Delsarte–Yudin bounds for 30 pure states on ℂP² with the logarithmic repulsion −ln r

N = 30 pure states of a system with 3 levels act as classical particles. Unit vectors x and y have the distance r = √(1 − |⟨x,y⟩|²). The energy E sums −ln r over all 435 pairs, and E₀ is its minimum.

Bounds are rounded outwards (lower ones down, upper ones up). Gaps come from the printed bounds, and shares of the gap are rounded so that they add up.

With t = |⟨x,y⟩|², a pair has f(t) = −½ ln(1 − t). The zonal polynomials of ℂP² are P₁ = (3t − 1)/2, P₂ = (10t² − 8t + 1)/3, P₃ = (35t³ − 45t² + 15t − 1)/4, P₄ = (126t⁴ − 224t³ + 126t² − 24t + 1)/5, … By the addition theorem, each structure factor S_k = 1 + (1/15) Σ_pairs P_k(t) is a sum of squares. For h = Σ c_k P_k,
E = 450 c₀ − 15 h(1) + Σ_pairs (f − h) + 15 Σ_(k≥1) c_k S_k,
so E₀ ≥ 450 c₀ − 15 h(1) if h ≤ f and c₁, c₂, … ≥ 0.

Where should h touch f? The uniform moments are ⟨t^j⟩ = 1/3, 1/6, 1/10, 1/15, … If S₁ to S_m vanished, a particle's 29 partners would have Σ t^j = 30⟨t^j⟩ − 1 = 9, 4, 2, 1, … up to j = m. Rule m, the Gauss or Radau quadrature for these sums, puts w partners at each root t of a polynomial. As f's derivatives are nonnegative, its Hermite interpolant there is an h ≤ f. Each has c_k ≥ 0, and proves E₀ ≥ 15 Σ w f. The last column is the rule's own 1 + Σ w P_(m+1)(t), which no real configuration can make negative. All entries are calculated from the unrounded t and w.
m | polynomial | t (w) | f(t) | lower bound | S_(m+1)
1 | 29t − 9 | 9/29 (29) | 0.1858 | 80.8 | −4.0
2 | t(9t − 4) | 0 (8.75), 4/9 (20.25) | 0, 0.2939 | 89.27 | −1.9
3 | 35t² − 22t + 2 | 0.110 (14.78), 0.518 (14.22) | 0.05840, 0.3652 | 90.854 | 0.72
At m = 4, the rule has a root outside (0, 1). Rule 3 has S₅ = 3.0, S₆ = −0.080, S₇ = 0.45, S₈ = 1.6, S₉ = 0.99.

For an explicit h of degree 3, round the nodes to 0.1, 0.1, 0.5, 0.5 (doubled where h is tangent). Calculated unrounded and shown to 5 decimals, f's divided differences are
order 0: 0.05268, 0.05268, 0.34657, 0.34657
order 1: 0.55556, 0.73473, 1
order 2: 0.44794, 0.66317
order 3: 0.53806
h = 0.05268 + 0.55556(t − 0.1) + 0.44794(t − 0.1)² + 0.53806(t − 0.1)²(t − 0.5)
= −0.00109 + 0.52515t + 0.07131t² + 0.53806t³
= 0.23965 + 0.60335 P₁ + 0.22893 P₂ + 0.06149 P₃.
Here f − h = (t − 0.1)²(t − 0.5)² f⁽⁴⁾(ξ)/24 ≥ 0, h(1) = 1.1334 and E₀ ≥ 90.84.

Rule 3 violates S₆ ≥ 0. Linear programs go further, with h ≤ f proved in interval arithmetic.
degree | k > 3 held at S_k ≈ 0 | nearest shells t (w) with w ≥ 0.01, uncertified | lower bound | next S_k ≤ −0.002 (k ≤ 16) | seconds
6 | 6 | 0 (0.21), 0.113 (14.63), 0.519 (14.16) | 90.859 | – | 0.05

The best of 1000 numerical descents has, numerically, 8 kinds of site, with t from 0.011 to 0.598. Its verified energy gives 90.859 ≤ E₀ ≤ 91.000. Random positions average 108.75, so the correlation energy (the amount that the upper bound saves) is 17.75. Relative to the correlation energy, the gap is 57% at degree 1, 9.7% at 2, 0.82% at 3 and 0.79% at 6.

Of the remaining gap of 0.141, Σ (f − h) supplies 69.9% (all shares are uncertified, and from unrounded values). Here the trial's pairs are assigned to the relaxed optimum's nearest shell in t:
r | partners, relaxed | partners, trial | share of gap
0.694 | 14.2 | 13.6 | 46.9%
0.942 | 14.6 | 13 | 20.9%
1.000 | 0.21 | 2.4 | 2.1%
The S_k supply 30.1%. Forbidding P_k at degree 6 adds the last column to the relative gap. A 0 means zero within the solvers' tolerance.
k | c_k | relaxed S_k | trial S_k | share of gap | loss
1 | 0.604 | 0 | 3.4×10⁻⁵ | 0.2% | 415%
2 | 0.231 | 0 | 0.00025 | 0.6% | 49%
3 | 0.0616 | 0 | 0.011 | 7.4% | 8.6%
4 | 0 | 0.74 | 1.0 | 0% | 0
5 | 0 | 2.9 | 2.2 | 0% | 0
6 | 0.00413 | 0 | 0.50 | 21.9% | 0.028%

No slack term can exceed the gap, so a ground state has every r ≥ 0.36 (by interval bounds on the last f − h; the trial's least is 0.634) and S₁ ≤ 0.141/(15c₁) ≤ 0.016.